The spin of six strongly repelling electrons on a seven-site cluster with 12 bonds

The seven sites have one orbital each, and the 12 bonds are 1–2–3–4–5–6, 1–4, 1–5, 2–6, 3–5, 4–6, 4–7 and 5–7. The Hamiltonian is H = −t Σ hᵢⱼ + U Σ nᵢ↑nᵢ↓, where hᵢⱼ = Σσ (c†ᵢσ cⱼσ + h.c.) hops along a bond. Here t = 1, so energies are in units of t.

This finite Hubbard model holds six electrons, and E(S) is its lowest energy with total spin S. Which spin does the ground state have at large U, and from which U on can that be proved?

Each U that suffices for the proof is rounded up, as are bounds marked ≤. Ratios come from the printed numbers.

The one-electron levels are −3.65946, −0.88249, 0 (twice), 0.64029, 1 and 2.90166. The fully polarized state fills the lowest six, for an energy of −2.9017 at any U. There is one hole, and the product of the matrix elements −t is negative around the loop through sites 1, 4 and 5, so Nagaoka's sign condition fails. Let T be the hopping, P project on states with no doubly occupied site, and Q = 1 − P. At U = ∞ only PTP is left.

S | multiplets in P | in Q | lowest of T | lowest of PTP
0 | 35 | 455 | −9.0839 | −2.6996
1 | 63 | 525 | −9.0839 | −3.0248
2 | 35 | 105 | −7.5611 | −3.1331
3 | 7 | 0 | −2.9017 | −2.9017

The quintet wins at U = ∞, and since that state feels no repulsion, its energy E* ≈ −3.1331 is an upper bound at every U. For another spin, let γ be the height of PTP above E*, and κ the depth of T below E*, so that Q(H − E*)Q ≥ U − κ. With B = QTP, the Schur complement shows that this spin lies above E* once U > κ + ‖B(PTP − E*)⁻¹B†‖, and more crudely once U > κ + ‖B‖²/γ. For S = 1 the crude value is about 5.9508 + 24.53/0.1083. Keeping all of QHQ gives the exact U at which the spin passes E*. Each value is rounded up and verified (0.2 s in all), and covers every larger U. S = 3 has no states in Q, and stays above E*.

S | κ | γ | ‖B‖² | U that suffices: crude | with the resolvent | with all of QHQ
0 | 5.9508 | 0.4335 | 25.96 | 65.9 | 45.5 | 38.3
1 | 5.9508 | 0.1083 | 24.53 | 233 | 152 | 145

So the ground state is a quintet for every U ≥ 145. The crude test asks for 1.61 times that, and the resolvent for 1.05 times. The quintet's own energy is lower at finite U, and an upper bound found at one U holds for all smaller U. Using it in place of E* extends the proof a step at a time.

from U | E(2) ≤ | first other spin to reach it | proved down to U
145 | −3.2407 | 1 | 73.4
73.4 | −3.3447 | 1 | 50.4
50.4 | −3.4398 | 1 | 39.5
39.5 | −3.5226 | 1 | 33.4
33.4 | −3.5918 | 1 | 29.6
29.6 | −3.6487 | 1 | 27.2
27.2 | −3.6924 | 1 | 25.5
25.5 | −3.7281 | 1 | 24.3

Together these prove S = 2 for all U ≥ 24.3, where we stop. Uncertified values of E(S) − E*, for the spins that depend on U, are:

U | S = 0 | S = 1 | S = 2
5 | −2.227 | −2.746 | −2.278
10 | −1.115 | −1.590 | −1.387
20 | −0.384 | −0.757 | −0.749
50 | 0.102 | −0.214 | −0.309
100 | 0.268 | −0.049 | −0.156
200 | 0.351 | 0.030 | −0.078
500 | 0.400 | 0.077 | −0.031

Other electron numbers N < 7 go the same way.

N | E* | other S | κ | γ | ‖B‖² | U with the resolvent | with all of QHQ
2 | −5.9373 (S = 0) | 1 | −1.3954 | 1.3954 | 0.00 | 0 | 0
3 | −6.1202 (S = 1/2) | 3/2 | −1.5783 | 1.5783 | 0.00 | 0 | 0
4 | −5.5603 (S = 1) | 0 | 3.5236 | 0.0777 | 21.15 | 167 | 160
4 | the same | 2 | −1.0184 | 1.0184 | 0.00 | 0 | 0
5 | −4.7889 (S = 1/2) | 3/2 | 3.4125 | 0.0568 | 19.37 | 210 | 204
5 | the same | 5/2 | −0.8872 | 0.8872 | 0.00 | 0 | 0